The order of the low levels of H₆⁴⁺ (centred trigonal bipyramid, R = 2 bohr)

Two electrons move in the continuum around fixed nuclei: H(2) and H(3) are the poles of a trigonal bipyramid and H(4), H(5) and H(6) its equator, all at a distance R from H(1) at its centre, where R = 2. In atomic units Ĥ = h₁ + h₂ + 1/r₁₂, with h = −∇²/2 − 1/r_H(1) − 1/r_H(2) − 1/r_H(3) − 1/r_H(4) − 1/r_H(5) − 1/r_H(6). Energies omit the nuclear repulsion, 5·1/2 + 6·1/2.8284 + 3·1/3.4641 + 1/4 ≈ 5.737. The point group is D3h, with H(1) at (0, 0, 0), H(2) at (0, 0, 2.00) and H(4) at (2.00, 0, 0) and the others placed by symmetry. Levels are numbered 1¹A₁′, 2¹A₁′, … in each sector. How much of their order can be proved?

Bounds are rounded outwards (lower ones down, upper ones up). Gaps come from the printed numbers.

The states of h below −0.86 are counted by the eigenvalues above 1 of its Birman–Schwinger kernel. Expanding that in 1224 Sturmians, with a bound on the rest, shows that eigenvalue number 27 is at most 0.962, so there are only 26: 6×a₁′ + 3×a₂″ + 5×e′ + 3×e″ + a₂′. Gaussian orbitals |i⟩ approximate those, and a₂″ + e′ + e″ more allow for correlation. Bounds on their residuals prove h ≥ Σ eᵢ|i⟩⟨i| − 0.86(1 − P), where P projects on all 31. These are the main ones used below, with their radius about the centre of charge, their mean inverse distance from each kind of centre (which shows where they sit) and their e:

orbital | √⟨r²⟩ | ⟨1/r_H(1)⟩ | ⟨1/r_H(2)⟩ | ⟨1/r_H(4)⟩ | e
1a₁′ | 1.39 | 1.12 | 0.51 | 0.50 | −2.9667
1a₂″ | 2.07 | 0.57 | 0.72 | 0.39 | −2.2949
1e′ | 2.09 | 0.57 | 0.39 | 0.59 | −2.2320
2a₁′ | 2.37 | 0.53 | 0.73 | 0.40 | −1.9197
3a₁′ | 2.4 | 0.77 | 0.37 | 0.53 | −1.8495
2e′ | 2.6 | 0.46 | 0.35 | 0.45 | −1.5555
1e″ | 2.8 | 0.42 | 0.40 | 0.37 | −1.4832

Without repulsion a configuration has its bare energy, the sum of its e. A state with an electron outside P is only known to lie above −2.9667 − 0.86 = −3.8267, a ceiling on every bound from these orbitals. Bazley's projection restores part of the repulsion: by Cauchy–Schwarz, 1/r₁₂ is at least the operator that is (Q r₁₂ Q)⁻¹ on a set Q of configurations and 0 elsewhere, so that replacement lowers every level. Here Q holds all 961 products, and the true Ĥ in the same space gives upper bounds (40 s). Each gap is relative to the level's distance below the one-electron ion at −2.965.

level | leading configuration (uncertified) | its bare energy | lower | upper | gap
1¹A₁′ | (1a₁′)² 93% | −2.9667 − 2.9667 = −5.9334 | −5.319 | −5.284 | 1.5%
1³A₂″ | 1a₁′ 1a₂″ 98% | −2.9667 − 2.2949 = −5.2616 | −4.852 | −4.841 | 0.59%
1³E′ | 1a₁′ 1e′ 98% | −2.9667 − 2.2320 = −5.1987 | −4.788 | −4.774 | 0.77%
1¹A₂″ | 1a₁′ 1a₂″ 95% | −2.9667 − 2.2949 = −5.2616 | −4.727 | −4.694 | 1.9%
1¹E′ | 1a₁′ 1e′ 94% | −2.9667 − 2.2320 = −5.1987 | −4.686 | −4.652 | 2.0%
1³A₁′ | 1a₁′ 2a₁′ 98% | −2.9667 − 1.9197 = −4.8864 | −4.485 | −4.465 | 1.3%
2¹A₁′ | 1a₁′ 2a₁′ 77% | −2.9667 − 1.9197 = −4.8864 | −4.482 | −4.461 | 1.4%
2³A₁′ | 1a₁′ 3a₁′ 97% | −2.9667 − 1.8495 = −4.8162 | −4.421 | −4.397 | 1.7%
3¹A₁′ | 1a₁′ 3a₁′ 74% | −2.9667 − 1.8495 = −4.8162 | −4.322 | −4.239 | 6.5%
1¹E″ | 1a₂″ 1e′ 70% | −2.2949 − 2.2320 = −4.5269 | −4.173 | −4.165 | 0.67%
2¹E′ | 1a₁′ 2e′ 69% | −2.9667 − 1.5555 = −4.5222 | −4.153 | −4.138 | 1.3%
1³E″ | 1a₂″ 1e′ 98% | −2.2949 − 2.2320 = −4.5269 | −4.149 | −4.138 | 0.94%
2³E′ | 1a₁′ 2e′ 96% | −2.9667 − 1.5555 = −4.5222 | −4.144 | −4.127 | 1.5%
1³A₂′ | (1e′)² 98% | −2.2320 − 2.2320 = −4.4640 | −4.116 | −4.107 | 0.79%
4¹A₁′ | (1a₂″)² 78% | −2.2949 − 2.2949 = −4.5898 | −4.106 | −4.064 | 3.8%
2³E″ | 1a₁′ 1e″ 96% | −2.9667 − 1.4832 = −4.4499 | −4.086 | −4.074 | 1.1%
2¹E″ | 1a₁′ 1e″ 66% | −2.9667 − 1.4832 = −4.4499 | −4.033 | −4.012 | 2.0%
3¹E′ | (1e′)² 61% | −2.2320 − 2.2320 = −4.4640 | −4.024 | −3.996 | 2.7%

The same calculation puts every other level at −3.955 or above, so exactly 5·1 + 5·2 + 4·3 + 4·6 = 51 states lie lower, counting each level's spin and spatial degeneracy. The proved order is 1¹A₁′ < 1³A₂″ < 1³E′ < 1¹A₂″ < 1¹E′ < {1³A₁′, 2¹A₁′} < 2³A₁′ < 3¹A₁′ < 1¹E″ < {2¹E′, 1³E″, 2³E′} < 1³A₂′ < {4¹A₁′, 2³E″} < {2¹E″, 3¹E′}, with overlapping enclosures in braces. Repulsion puts 1³A₂′ below 4¹A₁′, although (1e′)² starts 0.1258 above (1a₂″)².

Separate Temple–Lehmann bounds with correlated Gaussians narrow 1¹A₁′ to [−5.291041, −5.290504], 1³A₂″ to [−4.843143, −4.842749], 1³E′ to [−4.777520, −4.776653], 1³A₁′ to [−4.46985, −4.46884] and 2³A₁′ to [−4.40321, −4.40221].

Where one configuration makes up at least half of both a triplet and a singlet of the same symmetry, the best of these enclosures test Hund's rule. The means are those of the pure configuration in each spin:

configuration | levels | ⟨r₁₂⟩ | ⟨1/r₁₂⟩ | singlet − triplet | lower level
1a₁′ 1a₂″ | 1³A₂″, 1¹A₂″ | 2.61, 2.03 | 0.437, 0.626 | [0.115749, 0.149143] | triplet
1a₁′ 1e′ | 1³E′, 1¹E′ | 2.59, 2.10 | 0.440, 0.607 | [0.090653, 0.125520] | triplet
1a₁′ 2a₁′ | 1³A₁′, 2¹A₁′ | 2.61, 2.53 | 0.432, 0.521 | [−0.01316, 0.00885] | undecided
1a₁′ 3a₁′ | 2³A₁′, 3¹A₁′ | 2.64, 2.48 | 0.431, 0.612 | [0.08021, 0.16421] | triplet
1a₂″ 1e′ | 1³E″, 1¹E″ | 2.81, 2.78 | 0.401, 0.431 | [−0.035, −0.016] | singlet
1a₁′ 2e′ | 2³E′, 2¹E′ | 2.78, 2.71 | 0.414, 0.464 | [−0.026, 0.006] | undecided
1a₁′ 1e″ | 2³E″, 2¹E″ | 2.91, 2.87 | 0.395, 0.429 | [0.041, 0.074] | triplet